Temple's bound for an excited level of HeH₂³⁺ as a triangle

Nuclei 1–3, of charges 2, 1, 1, are fixed in order around an equilateral triangle of side 2.5 about the origin of the xy plane, with 1 on the x axis. An electron in ℝ³, at distances r₁, r₂, r₃ from them, has H = −½Δ − 2/r₁ − 1/r₂ − 1/r₃ in atomic units. We enclose the lowest level E that transforms like y under C₂v, about the centroid, from a trial function's mean ⟨H⟩ and variance σ².

Bounds are rounded outwards (lower ones down, upper ones up), and gaps come from the printed numbers. Each basis's ⟨H⟩ and Eckart's numerator are rounded up, and ρ and Eckart's denominator down.

The point group C₂v makes the sites within {2,3} equivalent. The distances, which the sums use unrounded, are
site | to 1 | to 2 | to 3 | others' charge/distance, summed
1 | 0 | 2.5 | 2.5 | 0.800
2 | 2.5 | 0 | 2.5 | 1.20

All trial functions below have E's symmetry. If ρ is at most the next level of that symmetry, then ⟨(H−E)(H−ρ)⟩ ≥ 0, so E ≥ ⟨H⟩ − σ²/(ρ − ⟨H⟩) once ⟨H⟩ < ρ. Birman–Schwinger with N Sturmian shells on each of the 3 sites and a bounded tail certifies these floors under the first three such levels:
N | lowest | second | third | time
2 | −1.97 | −1.42 | −1.11 | 20 ms
4 | −1.55 | −1.06 | −0.740 | 20 ms
6 | −1.52 | −1.02 | −0.711 | 40 ms
8 | −1.51 | −1.01 | −0.706 | 80 ms
12 | −1.50 | −1.000 | −0.704 | 0.4 s
17 | −1.498 | −0.9983 | −0.7027 | 10 s
So take ρ = −0.999.

As a first trial function u, add up
6e^(−0.2rᵢ²) + 10e^(−rᵢ²) + 4e^(−6rᵢ²) for i = 2, and its negative for i = 3.
With T = −½Δ and V = T − H, normalized u has ⟨T⟩ = 0.856, ⟨V⟩ = 2.274, ‖Tu‖² = 1.7759, 2⟨Tu,Vu⟩ = 6.0573 and ⟨V²⟩ = 6.6305. So ⟨H⟩ is in [−1.418, −1.417] and σ² = ‖Hu‖² − ⟨H⟩² ≈ 1.7759 − 6.0573 + 6.6305 − 2.0102, from unrounded integrals, is at most 0.339, which gives E ≥ −1.418 − 0.339/0.418 ≥ −2.23.

Now give each site Gaussians with exponents 0.02×2.5ʲ, j = 0–32 for s, 0–16 for p, 0–7 for d and 2–5 for f, and keep their combinations of that symmetry; the interval integrals take 4.4 s. Temple uses the Ritz vector, and Lehmann's bound is Temple's maximized over the basis, which grows in j or in angular momentum, whichever gives the smaller σ². The split is the percentage of σ² within 0.08 of a site, from 0.08 to 0.8, and beyond 0.8 (uncertified).
basis | size | ⟨H⟩ | σ² ≤ | split | Temple | Lehmann | its gap/(−E)
s, j≤4 | 5 | −1.398 | 0.503 | 35/50/15 | −2.66 | −2.33 | 62%
s, j≤7 | 8 | −1.429 | 0.268 | 73/13/14 | −2.06 | −1.93 | 33%
s, j≤11 | 12 | −1.430 | 0.0853 | 48/9/43 | −1.63 | −1.63 | 13%
sp, j≤11 | 48 | −1.4932 | 0.0443 | 76/5/19 | −1.583 | −1.531 | 2.5%
sp, j≤16 | 68 | −1.4932 | 0.0140 | 26/14/60 | −1.522 | −1.517 | 1.6%
spd, j≤16 | 100 | −1.49651 | 0.00407 | 85/4/11 | −1.5047 | −1.5003 | 0.25%
spd, j≤21 | 105 | −1.49651 | 0.00102 | 41/15/44 | −1.4986 | −1.4981 | 0.11%
spdf, j≤21 | 129 | −1.496589 | 0.000405 | 88/3/9 | −1.49741 | −1.49726 | 0.045%
spdf, j≤26 | 134 | −1.496589 | 8.66×10⁻⁵ | 46/14/40 | −1.49677 | −1.49673 | 0.0094%
spdf, j≤32 | 140 | −1.4965890 | 5.41×10⁻⁵ | 13/23/64 | −1.496698 | −1.496662 | 0.0049%
In the last row Temple's bound is 5.41×10⁻⁵/0.498 ≈ 0.00011 under ⟨H⟩, and beats the Sturmian floor −1.498.

Raising the top exponent from 4.5×10⁶ to 4.4×10⁸ divides σ² by 4.7 and lifts Temple's bound by 0.00064, while the unrounded ⟨H⟩ moves by less than 10⁻⁹. In the row sp, j≤11, Lehmann's vector cuts Temple's error, measured from −1.4965890, 2.5-fold although only 41% of it is the wanted state; 59% is the last row's second Ritz state, at −0.998.

Leaving out some of the 140 functions moves the two unrounded bounds as follows:
left out | ⟨H⟩ rises by | Lehmann falls by
j>11 | 2.7×10⁻⁶ | 0.0038
exponents up to 0.05 | 7.9×10⁻⁷ | 2.8×10⁻⁶
p | 0.0084 | 0.0056
d | 0.0022 | 0.0092
f | 7.1×10⁻⁵ | 0.00079
those on {1} | 0.0060 | 0.0062
those on {2,3} | 0.11 | 0.097

With ρ = −1.42 from N = 2, Temple's last gap would be 0.00071 in place of 0.00011. Lehmann's method with two levels under ρ = −0.703 gives E ≥ −1.496632. Its floor for the second level of this symmetry, with the second Ritz value, puts that level in [−0.99774, −0.99760], which is [0.49884, 0.49904] above E. By Eckart's inequality, at most (⟨H⟩ − E)/(ρ − E) ≤ 4.3×10⁻⁵/0.497 ≤ 8.7×10⁻⁵ of the last Ritz vector's squared norm lies outside the true state. Altogether −1.496632 ≤ E ≤ −1.496589.